Temple's inequality by Wick ordering in two dimensions

(a) A particle in two dimensions has H = −∇² + V with V = x²y² + x² − xy/2 + y² (ħ²/2m = 1). E₀ is its lowest energy. Enclose E₀ from the mean and variance of H in a Gaussian.
(b) As in (a), with V = x²y² + 4x² − xy/2 + y².

Bounds are rounded outwards (lower ones down, upper ones up), and energy variances are rounded up. Gaps and percentages come from the rounded numbers as printed.

(a) The ground state is unchanged by every reversal of coordinates that keeps V; let E₁ be the next such level. With V₀ = x² + y²,
  V − V₀ = (xy − 1/4)² − 1/16
V₀'s first such excited state is the one that grows as x² times its Gaussian, at 1 + 1 + 2 + 2 = 6, so E₁ ≥ 6 − 1/16 > 59/10 = ρ. If E₁ ≥ ρ, then (H − E₀)(H − ρ) ≥ 0, so a state of mean energy η < ρ and variance σ² gives Temple's bounds η − σ²/(ρ − η) ≤ E₀ ≤ η.

If a Gaussian φ² gives x the variance α, the Wick powers :x²: = x² − α, :x³: = x³ − 3αx and :x⁴: = x⁴ − 6αx² + 3α² are orthogonal, with ⟨(:xⁿ:)²⟩ = n!αⁿ. Mixed powers are their products. In them, the constant term of Hφ/φ is η and the rest gives σ².

Take φ = e^(−x²/2 − y²/2), with variances (1/2, 1/2). Then
  Hφ/φ = x²y² − xy/2 + 2
    = :x²y²: + (1/2):x²: − (1/2):xy: + (1/2):y²: + 9/4
  σ² = (1/4) + (1/2)²(1/2) + (1/2)²(1/4) + (1/2)²(1/2) ≤ 0.563
with 44% of that from :x²y²:. So η = 9/4 and E₀ ≥ 9/4 − 0.563/(59/10 − 9/4) = 15299/7300 > 2.095.

Take φ = e^(−5x²/8 − 5y²/8), with variances (2/5, 2/5). Then
  Hφ/φ = x²y² − 9x²/16 − xy/2 − 9y²/16 + 5/2
    = :x²y²: − (13/80):x²: − (1/2):xy: − (13/80):y²: + 221/100
  σ² = (64/625) + (13/80)²(8/25) + (1/2)²(4/25) + (13/80)²(8/25) ≤ 0.16
with 64% of that from :x²y²:. So η = 221/100 and E₀ ≥ 221/100 − 0.16/(59/10 − 221/100) = 79949/36900 > 2.166.

So 2.166 ≤ E₀ ≤ 2.210, a gap of 2.0% of the zero-point energy. Numerically (uncertified) E₀ ≈ 2.1882. On the same scale the lower bounds 2.095 and 2.166 miss it by 4.3% and 1.0%, and the upper bounds 2.250 and 2.210 by 2.8% and 1.0%.

(b) With V₀ = 4x² + y²,
  V − V₀ = (xy − 1/4)² − 1/16
V₀'s first such excited state is the one that grows as y² times its Gaussian, at 2 + 1 + 2 + 2 = 7, so E₁ ≥ 7 − 1/16 > 69/10 = ρ.

Take φ = e^(−x² − y²/2), with variances (1/4, 1/2). Then
  Hφ/φ = x²y² − xy/2 + 3
    = :x²y²: + (1/2):x²: − (1/2):xy: + (1/4):y²: + 25/8
  σ² = (1/16) + (1/2)²(1/8) + (1/2)²(1/8) + (1/4)²(1/2) ≤ 0.157
with 40% of that from :x²y²:. So η = 25/8 and E₀ ≥ 25/8 − 0.157/(69/10 − 25/8) = 93119/30200 > 3.0834.

Take φ = e^(−13x²/12 − 7y²/12), with variances (3/13, 3/7). Then
  Hφ/φ = x²y² − 25x²/36 − xy/2 − 13y²/36 + 10/3
    = :x²y²: − (67/252):x²: − (1/2):xy: − (61/468):y²: + 851/273
  σ² = (324/8281) + (67/252)²(18/169) + (1/2)²(9/91) + (61/468)²(18/49) ≤ 0.0777
with 50% of that from :x²y²:. So η = 851/273 and E₀ ≥ 851/273 − 0.0777/(69/10 − 851/273) > 3.0966.

So 3.0966 ≤ E₀ ≤ 3.1173, a gap of 0.67% of the zero-point energy. Numerically (uncertified) E₀ ≈ 3.10813. On the same scale the lower bounds 3.0834 and 3.0966 miss it by 0.80% and 0.37%, and the upper bounds 3.1250 and 3.1173 by 0.54% and 0.30%.